Lower bounds from smaller clusters, for an exciton on a neutral donor with hole mass 1.25 and electron mass 1 in a plane

Four point charges move in a continuous plane, with H = Σ pᵢ²/2mᵢ + Σᵢ<ⱼ qᵢqⱼ/rᵢⱼ and ħ = 1. Particles 1 to 4 have charges +1, +1, −1, −1 and masses ∞, 1.25, 1, 1. E is the bottom of the spectrum, with identical particles symmetric in space. Labels such as 13 name groups of particles. Bound E by splitting H.

Bounds are rounded outwards (lower ones down, upper ones up). Gaps, and percentages of them, come from the printed numbers.

If H is split into pieces, E is at least the sum of their ground energies. An attraction −g/r with kinetic energy νk²/2, where the momentum k is conjugate to the separation, has the ground energy −2g²/ν. An isolated pair has ν = 1/mᵢ + 1/mⱼ:
attracting pairs | g | ν | energy alone
13, 14 | 1 | 1 | −2
23, 24 | 1 | 1.8 | −10/9

Drop the repulsions (12, 34) and divide each particle's kinetic energy equally among its attractions. Rounded down, the pairs get ν₁₃ = ν₁₄ = 0.5; ν₂₃ = ν₂₄ = 0.9, so E ≥ −2[2 × 1/0.5 + 2 × 1/0.9] ≥ −12.445. Better, particle 2 gives 0.5 to 23 and 0.5 to 24; 3 gives 0.7 to 13 and 0.3 to 23; 4 gives 0.7 to 14 and 0.3 to 24. Then ν₁₃ = ν₁₄ = ν₂₃ = ν₂₄ = 0.7, and E ≥ −2[4 × 1/0.7] ≥ −11.429.

Any combination Σcₙpₙ with cⱼ − cᵢ = 1 (and c₁ = 0) is conjugate to the separation of i and j. A semidefinite program picks
k₁₃ = 0.237p₂ + p₃ + 0.057p₄, ν₁₃ = 0.794
k₁₄ = 0.237p₂ + 0.057p₃ + p₄, ν₁₄ = 0.794
k₂₃ = −0.577p₂ + 0.423p₃ − 0.1p₄, ν₂₃ = 1.067
k₂₄ = −0.577p₂ − 0.1p₃ + 0.423p₄, ν₂₄ = 1.067
To three decimals, Σνk² is 0.8p₂² + 0.998p₃² + 0.998p₄², and twice the kinetic energy is 0.8p₂² + p₃² + p₄². Unrounded, the latter minus the former is positive semidefinite. So E ≥ −2[2 × 1/0.794 + 2 × 1/1.067] ≥ −8.787.

A triple can also keep part of a repulsion. Each takes a positive part of the kinetic form, which fixes its three ν (rounded here, with their shares of the isolated values; the rest of each is spent in triples that lack that pair). Its energy is at least inf (hφ)/φ for its Hamiltonian h and any φ > 0 (Barta). Here log φ is a polynomial of 255 terms in compactified distances, and Bernstein expansions verify the infimum. With optimized shares:
134: potential −0.61/r₁₃ − 0.61/r₁₄ + 0.74/r₃₄, with ν₁₃ = 0.5036 (50%), ν₁₄ = 0.5036 (50%), ν₃₄ = 0.6956 (35%). Its pair 13 alone would have −1.478, and the triple is above −1.5075.
234: potential −0.26/r₂₃ − 0.26/r₂₄ + 0.26/r₃₄, with ν₂₃ = 0.3876 (22%), ν₂₄ = 0.3876 (22%), ν₃₄ = 0.0400 (2.0%). Its pair 23 alone would have −0.3488, and the triple is above −0.4382.
123 (and likewise 124): potential −0.39/r₁₃ − 0.74/r₂₃ + 0.5/r₁₂, with ν₁₃ = 0.4620 (46%), ν₂₃ = 1.0930 (61%), ν₁₂ = 0.1951 (24%). Its pair 23 alone would have −1.002, and the triple is above −1.0999.
So E ≥ −1.5075 − 0.4382 − 2 × 1.0999 ≥ −4.146.

From above, 200 correlated Gaussians give E ≤ −3.484, in ball arithmetic. Relative to that energy:
pieces | E ≥ | gap | seconds
pairs, equal shares | −12.445 | 257% | –
pairs, tuned shares | −11.429 | 228% | –
pairs, mixed momenta | −8.787 | 152% | 0.03
triples | −4.146 | 19% | 160
Thus −4.146 ≤ E ≤ −3.484, from the row for triples. Triples close 88% of the gap that pairs leave.

The rest is uncertified. The triples' own trial energies add up to −4.084, so up to about 9.4% of their gap comes from bounding them, and the rest from the splitting. With the repulsions dropped, the best triples would give about −8.32. In the Gaussian state the repulsion is 1.38 (12) and 1.45 (34), or 53% of the pairs' gap of 5.303. Each triple's mean in that state exceeds its bound. The last column is the loss, relative to |E|, of the best splitting without that triple and its copies.
triple | mean | excess, over all copies | loss without it
134 | −1.3023 | 0.2052 | 18%
234 | −0.2785 | 0.1597 | 7.1%
123 (×2) | −0.9517 | 0.2964 | 57%

The relaxations' optimal ⟨1/r⟩, beside the Gaussian state's:
pairs | coupling | pairs' optimum | triples' optimum | Gaussians
12 | +1 | dropped | 1.2 | 1.38
13, 14 | −1 | 5.04 | 3.0 | 3.02
23, 24 | −1 | 3.75 | 2.2 | 1.88
34 | +1 | dropped | 0.99 | 1.45